The hyperfine ground state of a manganese ion with 21 nuclei

A spin 5/2, S₁, has H = Σ A S₁·I (model values, MHz) with 2 × ¹H (I = 1/2, A = 8), 6 × ¹⁹F (I = 1/2, A = 5), 12 × ¹⁹F (I = 1/2, A = 1) and 1 × ⁵⁵Mn (I = 5/2, A = −15). Bound the lowest energy E₀.

Bounds are rounded outwards (lower ones down, upper ones up), term by term in the sums for δ. Errors come from the printed bounds.

E₀ is at least the sum of the minima of H's parts, and for spins a ≤ b a dot product lies between −a(b+1) and ab. Nucleus by nucleus, E₀ ≥ −2×8×(1/2)×(5/2 + 1) − 6×5×(1/2)×(5/2 + 1) − 12×1×(1/2)×(5/2 + 1) − 15×(5/2)×(5/2) = −195.25.

Call the groups' total spins S₂ to S₅. A star of bonds has no sign problem, so by Perron–Frobenius the ground state has each at its largest size, K = 2×1/2 = 1 for S₂, 6×1/2 = 3 for S₃, 12×1/2 = 6 for S₄ and 5/2 for S₅. Lieb–Mattis gives its total spin, S = |1 + 3 + 6 − 5/2 − 5/2| = 5. The collinear state gives E₀ ≤ −(5/2)×(8×1 + 5×3 + 1×6 + 15×5/2) = −166.25, and group by group E₀ ≥ −8×1×(5/2 + 1) − 5×(5/2)×(3 + 1) − 1×(5/2)×(6 + 1) − 15×(5/2)×(5/2) = −189.25.

Slice the couplings into nested layers, each with one coupling to a sum of spins S(…):
  3 S₁·S₂ ≥ −3×1×(5/2 + 1) = −10.5
  4 S₁·S(2,3) ≥ −4×(5/2)×(4 + 1) = −50
  S₁·S(2,3,4) ≥ −1×(5/2)×(10 + 1) = −27.5
  −15 S₁·S₅ ≥ −15×(5/2)×(5/2) = −93.75
So E₀ ≥ −181.75.

The negative couplings give at least −93.75, and the positive ones can be treated better. Split S₁ into 5 spins 1/2, and minimize each alone. For spin 1/2 and A > 0 the ground state has every group up and the central spin down, mixed with single flip-flops. Its energy is −ΣAK/2 − δ, where the secular equation reads δ = Σ A²K/(2ΣAK + 2δ − A). Here 2ΣAK = 58 and A²K = 8²×1 = 64, 5²×3 = 75, 1²×6 = 6. The right side falls with δ, so upper and lower bounds alternate, starting from half the largest A:
  δ ≤ 4 gives δ ≥ 64/58 + 75/61 + 6/65 ≥ 1.103 + 1.229 + 0.092 = 2.424
  δ ≥ 2.424 gives δ ≤ 64/54.848 + 75/57.848 + 6/61.848 ≤ 1.167 + 1.297 + 0.098 = 2.562
  δ ≤ 2.562 gives δ ≥ 64/55.124 + 75/58.124 + 6/62.124 ≥ 1.161 + 1.2903 + 0.0965 = 2.5478
  δ ≥ 2.5478 gives δ ≤ 64/55.0956 + 75/58.0956 + 6/62.0956 ≤ 1.1617 + 1.291 + 0.0967 = 2.5494
So E₀ ≥ −93.75 − 5×(58/4 + 2.5494) = −178.997.

From above, couple spins of sizes a and b to c (a ⊗ b → c), step by step. In a coupled state Sᵢ acts as gᵢS(X) (projection theorem), with g = 1 at first. Joining X to Y adds the energy G times the product S(X)·S(Y), where G = Σ A gᵢgⱼ over the bonds between them:
  Align S(1,5) to 5: g = 1/2, inner bonds −15×6.25 = −93.75.
  Align S(3,4) to 9: g = 1/3 for spin 3 and 2/3 for spin 6.
  S(1,5) with S₂, 5 ⊗ 1 → 4: product (20 − 30 − 2)/2 = −6, G = 8×(1/2) = 4, energy −24; g scales by (30 − 6)/20 = 6/5 and −1/5.
  S(1,2,5) with S(3,4), 4 ⊗ 9 → 5: product (30 − 20 − 90)/2 = −40, G = 5×(1/3)×(3/5) + 1×(3/5)×(2/3) = 1.4, energy −56.
So E₀ ≤ −93.75 − 24 − 56 = −173.75, with S = 5.

Diagonalizing 507 states certifies −176.45 ≤ E₀ ≤ −176.44 MHz. Measured from the upper end, and relative to the 10.19 that it gains below the collinear state, the errors are 185% for nuclei, 126% for groups, 52% for layers, 25% for δ and 26% for the coupled state. At total Sᶻ = 5, ⟨Sᶻ⟩ ≈ −1.912 for S₁, 0.753 for S₂, 2.387 for S₃, 5.737 for S₄ and −1.964 for S₅, which add up to it apart from rounding.